Eight impenetrable particles of unequal masses

Point particles of masses 1, 1, 2, 4, 2, 4, 2 and 3 keep that order in a hard box of length 1. H = −Σ(1/mᵢ)∂ᵢ², and ψ vanishes at every contact, so this is a billiard in an 8-simplex. Bound its ground energy E, in units of π².

Bounds are rounded outwards (lower ones down, upper ones up). Percentages come from the printed bounds.

Equal masses m are free fermions with E = 204/m, and adding mass lowers E, so 51 ≤ E ≤ 204.

Let s₀, …, s₈ be the gaps. Their product φ is positive, and its local energy Hφ/φ, whose minimum is a lower bound (Barta), is 2/(s₀s₁) + 2/(s₁s₂) + 1/(s₂s₃) + 1/(2s₃s₄) + 1/(s₄s₅) + 1/(2s₅s₆) + 1/(s₆s₇) + 2/(3s₇s₈). Apply AM–GM with the weights (8, 6, 5, 3, 6, 3, 5, 5)/41. The resulting monomial is least at s = (8, 14, 11, 8, 9, 9, 8, 10, 5)/82, so π²E ≥ 8×41³/(5⁵·6⁶·8³²·9¹⁸·10²⁰·11¹¹·12¹²·14¹⁴·15⁵)^(1/41), or E ≥ 64.03.

Dropping the kinetic energy of every (k + 1)-th particle turns it into a wall that may stand anywhere. A block between walls costs e/length², and by Hölder the blocks together cost at least (Σ∛e)³. Unequal blocks are triangles and tetrahedra, certified by finite elements. Their e and all cube roots are rounded down.

k | frozen particles | blocks' masses and e | cost
1 | 1, 3, 5, 7 | (1) 1; (4) 1/4; (4) 1/4; (3) 1/3 | (1 + 0.629 + 0.629 + 0.693)³ ≥ 25.69
1 | 2, 4, 6, 8 | (1) 1; (2) 1/2; (2) 1/2; (2) 1/2 | (1 + 0.793 + 0.793 + 0.793)³ ≥ 38.58
2 | 1, 4, 7 | (1, 2) 3.643; (2, 4) 1.821; (3) 1/3 | (1.538 + 1.221 + 0.693)³ ≥ 41.13
2 | 2, 5, 8 | (1) 1; (2, 4) 1.821; (4, 2) 1.821 | (1 + 1.221 + 1.221)³ ≥ 40.77
2 | 3, 6 | (1, 1) 5; (4, 2) 1.821; (2, 3) 2.062 | (1.709 + 1.221 + 1.272)³ ≥ 74.19
3 | 1, 5 | (1, 2, 4) 7.518; (4, 2, 3) 4.873 | (1.958 + 1.695)³ ≥ 48.74
3 | 2, 6 | (1) 1; (2, 4, 2) 5.861; (2, 3) 2.062 | (1 + 1.802 + 1.272)³ ≥ 67.61
3 | 3, 7 | (1, 1) 5; (4, 2, 4) 4.446; (3) 1/3 | (1.709 + 1.644 + 0.693)³ ≥ 66.23
3 | 4, 8 | (1, 1, 2) 11.25; (2, 4, 2) 5.861 | (2.240 + 1.802)³ ≥ 66.03

Each particle moves in k of its k + 1 rows, so E ≥ 25.69 + 38.58 ≥ 64.27, E ≥ (41.13 + 40.77 + 74.19)/2 ≥ 78.04 and E ≥ (48.74 + 67.61 + 66.23 + 66.03)/3 ≥ 82.87. From above, try Πsᵃ, with a power a for each gap.

gap | adjacent Σ1/m | a | Σ(1/m)/(2a − 1) | mean s
s₀ | 1 | 3/2 | 1/2 | 4/33 = 0.121
s₁ | 1 + 1 = 2 | 7/4 | 4/5 | 4.5/33 = 0.136
s₂ | 1 + 1/2 = 3/2 | 3/2 | 3/4 | 4/33 = 0.121
s₃ | 1/2 + 1/4 = 3/4 | 5/4 | 1/2 | 3.5/33 = 0.106
s₄ | 1/4 + 1/2 = 3/4 | 5/4 | 1/2 | 3.5/33 = 0.106
s₅ | 1/2 + 1/4 = 3/4 | 5/4 | 1/2 | 3.5/33 = 0.106
s₆ | 1/4 + 1/2 = 3/4 | 5/4 | 1/2 | 3.5/33 = 0.106
s₇ | 1/2 + 1/3 = 5/6 | 5/4 | 5/9 | 3.5/33 = 0.106
s₈ | 1/3 | 1 | 1/3 | 3/33 = 0.091

With Σ(2a + 1) = 33 and the fourth column's sum, Dirichlet's integral gives π²E ≤ 32×31×(889/180)/4. A polynomial factor improves on it:

degree | terms | E ≤ | excess over 82.87 | time
0 | 1 | 124.2 | 50% | 4 ms
1 | 9 | 122.9 | 48% | 4 ms
2 | 45 | 112.8 | 36% | 6 ms
3 | 165 | 110.4 | 33% | 30 ms

So 82.87 ≤ E ≤ 110.4, where the lower bound is that of k = 3. The last trial state has the mean gaps (0.116, 0.146, 0.132, 0.106, 0.104, 0.104, 0.104, 0.107, 0.081).